The electron repulsion of HOBe from density matrices under an energy cap

HOBe is linear, in the order H–O–Be along z. It has O–H = 0.95 Å and O–Be = 1.40 Å. Ĥ is the Coulomb Hamiltonian of 7 electrons (6 more are frozen) in 8 orbitals: 4σ² 1π⁴ 5σ¹ of Hartree–Fock (ROHF) in cc-pVDZ, and the 4 virtual combinations closest to the ANO-RCC-MB space. Its rounded integrals define a finite-basis problem, not the continuum one. Energies are in mEh, with totals counted from E(ROHF) = −90.102 Eh. The spin-averaged Fock levels are 4σ −722 (74% on O), 1π −501 (92% on O), 5σ −111 (99% on Be), 2π 196 (92% on Be), 6σ 401 (52% on Be) and 7σ 714 (45% on H). Percentages are uncertified weights of orbitals on atoms and, below, of vectors in excitations i → a of the ROHF determinant (only the largest are listed).

ψ is the lowest of 616 ²A₁ states (in C₂v), and A is the electron repulsion, Σ1/r_ij over pairs of the 7 active electrons (in Eh). Operators are projected on these states. Enclose ⟨A⟩ in ψ by semidefinite programs over the 352 elements of the spin-averaged one- and two-electron density matrices, given the electron number N, the spin S and an upper bound U on the energy. Only the mean of S² is imposed, which is weaker than working in the state of largest S_z. Bounds are rounded outwards. Widths are taken from the printed bounds; other table entries, intermediate steps and diagnostics use unrounded values.

On the ²A₁ states, verified factorizations give A₋ = 5.86 ≤ A ≤ A₊ = 14.32. Every state has ⟨O†O⟩ ≥ 0 for O ~ aa (D), a†a† (Q) and a†a (G), and ⟨O†O + OO†⟩ ≥ 0 for aaa (T1) and a†aa (T2). For O ~ a†a that keep its spin and spatial symmetry, the eigenstate ψ also obeys 8 Brillouin equations ⟨[Ĥ, O]⟩ = 0 (B) and, being the lowest, stability, ⟨[O†, [Ĥ, O]]⟩ ≥ 0 (St). So ⟨A⟩ lies between the extremes of A over all density matrices that pass these tests and have ⟨Ĥ⟩ ≤ U; no gap is needed. With U = −38.12, from full CI, verified dual solutions give these intervals, whose widths are in units of 0.228, the distance from ROHF's 10.717 to the uncertified true 10.489:
conditions | largest block | seconds | energy ≥ | ⟨A⟩ | width
D and occupations ≤ 2 | 16 | 0.41 | −1247 | [4.71, 12.27] | 33
DQ | 16 | 0.54 | −416 | [5.38, 11.20] | 26
DQG | 24 | 1.2 | −46.4 | [10.13, 10.75] | 2.7
DQG + B | 24 | 1.1 | −46.4 | [10.28, 10.58] | 1.3
DQG + T1 + T2 | 160 | 27 | −39.3 | [10.36, 10.60] | 1.1
DQG + T1 + T2 + B | 160 | 26 | −39.3 | [10.42, 10.54] | 0.53

B removes 52% of the DQG width. It cannot raise the energy bound, since the relaxed set is closed under orbital rotations. T1 and T2 take the distance from that bound to U from 8.28 to 1.18, for which a square-root law predicts a width of 0.62×√(1.18/8.28) ≈ 0.23; it is 0.24. Keeping occupations between 0 and 2, DQG + B gives [10.03, 10.67] without D, [10.21, 10.59] without Q and [5.41, 10.67] without G.

On states of this N and S, with the squares O†O sorted by O's spin, the DQG certificates read, with rounded multipliers, A − 10.13 ⪰ 0.0185(U − Ĥ) + squares, whose mean in ψ includes 71% from singlet G, 11% from triplet G and 8.4% from singlet D; and 10.75 − A ⪰ 0.0180(U − Ĥ) + squares, whose mean in ψ includes 72% from singlet G, 12% from triplet G and 10% from singlet D. DQG's extreme one-electron density matrices (uncertified) differ most in:
element | at the minimum | in ψ | at the maximum
1π–2π | 0.136 | 0.055 | −0.022
4σ–7σ | −0.025 | 0.009 | 0.046
1π (one orbital) | 1.948 | 1.980 | 1.985
2π (one orbital) | 0.048 | 0.019 | 0.015
The minimum has |⟨[Ĥ, O]⟩| = 150 for the rotation of 4σ into 7σ, and a violated doublet T2 condition, led by a†(5σ) a(5σ) a(1π). The maximum has |⟨[Ĥ, O]⟩| = 170 for the rotation of 4σ into 7σ, and a violated doublet T2 condition, led by a†(6σ) a(7σ) a(4σ).

Looser caps give these intervals, beside the extremes over genuine states under the same cap:
cap U | all ²A₁ states (uncertified) | DQG | DQG + B | DQG + B + St
none | – | [5.81, 14.32] | [5.87, 12.94] | [6.51, 11.33]
0 (ROHF) | [9.85, 11.11] | [9.71, 11.14] | [10.01, 10.74] | [10.01, 10.73]
−36.0 (CISD) | [10.34, 10.64] | [10.09, 10.78] | [10.25, 10.60] | [10.25, 10.60]
−38.12 (full CI) | [10.482, 10.496] | [10.13, 10.75] | [10.28, 10.58] | [10.28, 10.58]

Under the ROHF cap, DQG + B gives a narrower interval than perfect knowledge of which density matrices belong to states would. With no cap, B and St leave 57% of DQG's interval, and B alone 83%. The ROHF value, 10.717, is first excluded by DQG + B, and DQG + T1 + T2 + B proves that correlation in this space lowers ⟨A⟩ by 0.17 to 0.30 Eh.